The monomer–dimer gas on a three-dimensional net with coordination 4 and 6

The infinite net has sites A, B and C in each cell (r₁,r₂,r₃). The bonds are A–B, A–B(−1,0,0), A–B(−1,−1,0), A–C, A–C(0,0,−1), A–C(0,−1,−1), B–C and their translates, where a bare letter means cell 0. Dimers cover bonds, no two sharing a site, with activity z = 1/2. Bound the pressure p = lim (ln Z)/N per site.

Bounds are rounded outwards (lower ones down, upper ones up). Gaps and percentages come from the printed numbers.

By Heilmann–Lieb the matching polynomial's roots are real, with squares x ≤ 4(6 − 1) = 20. So p is the mean of g(x) = ½ ln(1 + (1/2)x), whose derivatives alternate in sign. By Godsil, ⟨xᵏ⟩ counts closed walks of length 2k on the tree of self-avoiding paths.

From A, the paths of 1, 2, … steps number 6, 18, 76, 248, 956, and the closed walks of 2, 4, … steps 6, 6² + 6×3 = 54, 6³ + 2×6×18 + 6×3² + 76 = 562, then 6334 and 75034.
From B or C, the paths of 1, 2, … steps number 4, 18, 58, 228, 782, and the closed walks of 2, 4, … steps 4, 4² + 3×5 + 3 = 34, 4³ + 2×4×18 + 3×5² + 3² + 58 = 350, then 3930 and 46470.
With one ring of 3 bonds per cell, the mean first departs from that on the tree of all non-reversing paths at k = 3: 1268/3 − 6×1/3 = 1262/3.

For k = 0, 1, …, the moments mₖ = ⟨xᵏ⟩ begin 1, 14/3, 122/3, 1262/3, 14194/3, 167974/3, 2057462/3, 8612282. The means of (20 − x)xᵏ begin 46/3, 158/3, 1178/3, 3682, 115906/3, 434006.

A Gauss, Radau or Lobatto rule replaces the spectrum by a few weighted nodes with the same moments up to order K, fixing none, one or both ends of x's range as nodes. The others are the roots of a polynomial that is orthogonal under the weight which vanishes at those ends. The rule integrates a Hermite interpolant of g, whose remainder has one sign, so rules with a node at 0 give lower bounds and the others upper bounds.
K = 1: Lobatto gives (23/30) g(0) + (7/30) g(20), so p ≥ 0.279.
   Gauss gives g(14/3), so p ≤ 0.602.
K = 2: Radau gives (85/183) g(0) + (98/183) g(61/7), so p ≥ 0.449.
   Radau gives 0.9256 g(79/23) + (85/1143) g(20) ≈ 0.463 + 0.089, so p ≤ 0.552.
K = 3: Lobatto gives 0.4135 g(0) + 0.5631 g(589/79) + (116/4955) g(20) ≈ 0 + 0.437 + 0.028, so p ≥ 0.465.
   Gauss, from the roots of 85x² − 1039x + 1392, gives 0.65776 g(1.5317) + 0.34224 g(10.692) ≈ 0.1870 + 0.3162, so p ≤ 0.504.
K = 4: Radau, from the roots of 174x² − 2797x + 8689, gives 0.3122 g(0) + 0.4564 g(4.208) + 0.23139 g(11.866) ≈ 0 + 0.2585 + 0.2240, so p ≥ 0.482.
   Radau, from the roots of 3653x² − 40249x + 44698, gives 0.6083 g(1.253) + 0.3840 g(9.765) + 0.007739 g(20) ≈ 0.1479 + 0.3402 + 0.0093, so p ≤ 0.498.
K = 5: Lobatto, from the roots of 22349x² − 331310x + 907697, gives 0.28890 g(0) + 0.43832 g(3.627) + 0.27023 g(11.197) + 0.0025477 g(20) ≈ 0 + 0.2267 + 0.2549 + 0.0031, so p ≥ 0.4847.
   Gauss, from the roots of 8137x³ − 160866x² + 773849x − 492376, gives 0.48767 g(0.74825) + 0.34837 g(6.4149) + 0.16396 g(12.607) ≈ 0.0775 + 0.2503 + 0.1630, so p ≤ 0.4908.
K = 6: Radau, from the roots of 123094x³ − 2876694x² + 18830269x − 29578659, gives 0.23355 g(0) + 0.36584 g(2.299) + 0.27800 g(7.994) + 0.12261 g(13.08) ≈ 0 + 0.1400 + 0.2236 + 0.1238, so p ≥ 0.4874.
   Radau, from the roots of 7867102x³ − 146226317x² + 645670227x − 362202242, gives 0.46125 g(0.65460) + 0.3438 g(5.795) + 0.1941 g(12.14) + 0.0008128 g(20) ≈ 0.06530 + 0.23384 + 0.18982 + 0.00097, so p ≤ 0.4900.

Gaps are relative to the last row's midpoint, p ≈ 0.488, and some odd K are skipped.
K | p ≥ | p ≤ | gap/p
6 | 0.4874 | 0.4900 | 0.53%
7 | 0.4877 | 0.4889 | 0.25%
8 | 0.48828 | 0.48875 | 0.096%
10 | 0.488444 | 0.488534 | 0.018%
12 | 0.488472 | 0.488491 | 0.0039%
13 | 0.4884751 | 0.4884832 | 0.0017%
These rules and 13 exact moments took 2 s. The Mayer series begins 7/6 − 61/24 + 631/72 − 7097/192 ≈ −29.57, with growing terms. At K = 8, knowing only x ≤ 40 gives p ≤ 0.48882, and having no ceiling p ≤ 0.48889, which multiply the gap by 1.1 and 1.3.

The covered share of the sites is ρ = ⟨zx/(1 + zx)⟩. Its derivatives in x alternate too, and the rules without the top node are Padé approximants. These are the first few.
ρ ≤ 14z/(3 + 14z) = 0.7000
ρ ≥ 98z/(21 + 183z) ≥ 0.4355
ρ ≤ (1190z + 4176z²)/(255 + 3117z + 4176z²) ≤ 0.5736
ρ ≥ (2436z + 17930z²)/(522 + 8391z + 26067z²) ≥ 0.5074
ρ ≤ (113918z + 1259410z² + 1477128z³)/(24411 + 482598z + 2321547z² + 1477128z³) ≤ 0.5399
K = 13 gives 0.529707 ≤ ρ ≤ 0.529786. The Bethe approximation, which ignores rings, gives p ≈ 0.48931, and that lies 0.17% of p above the upper bound.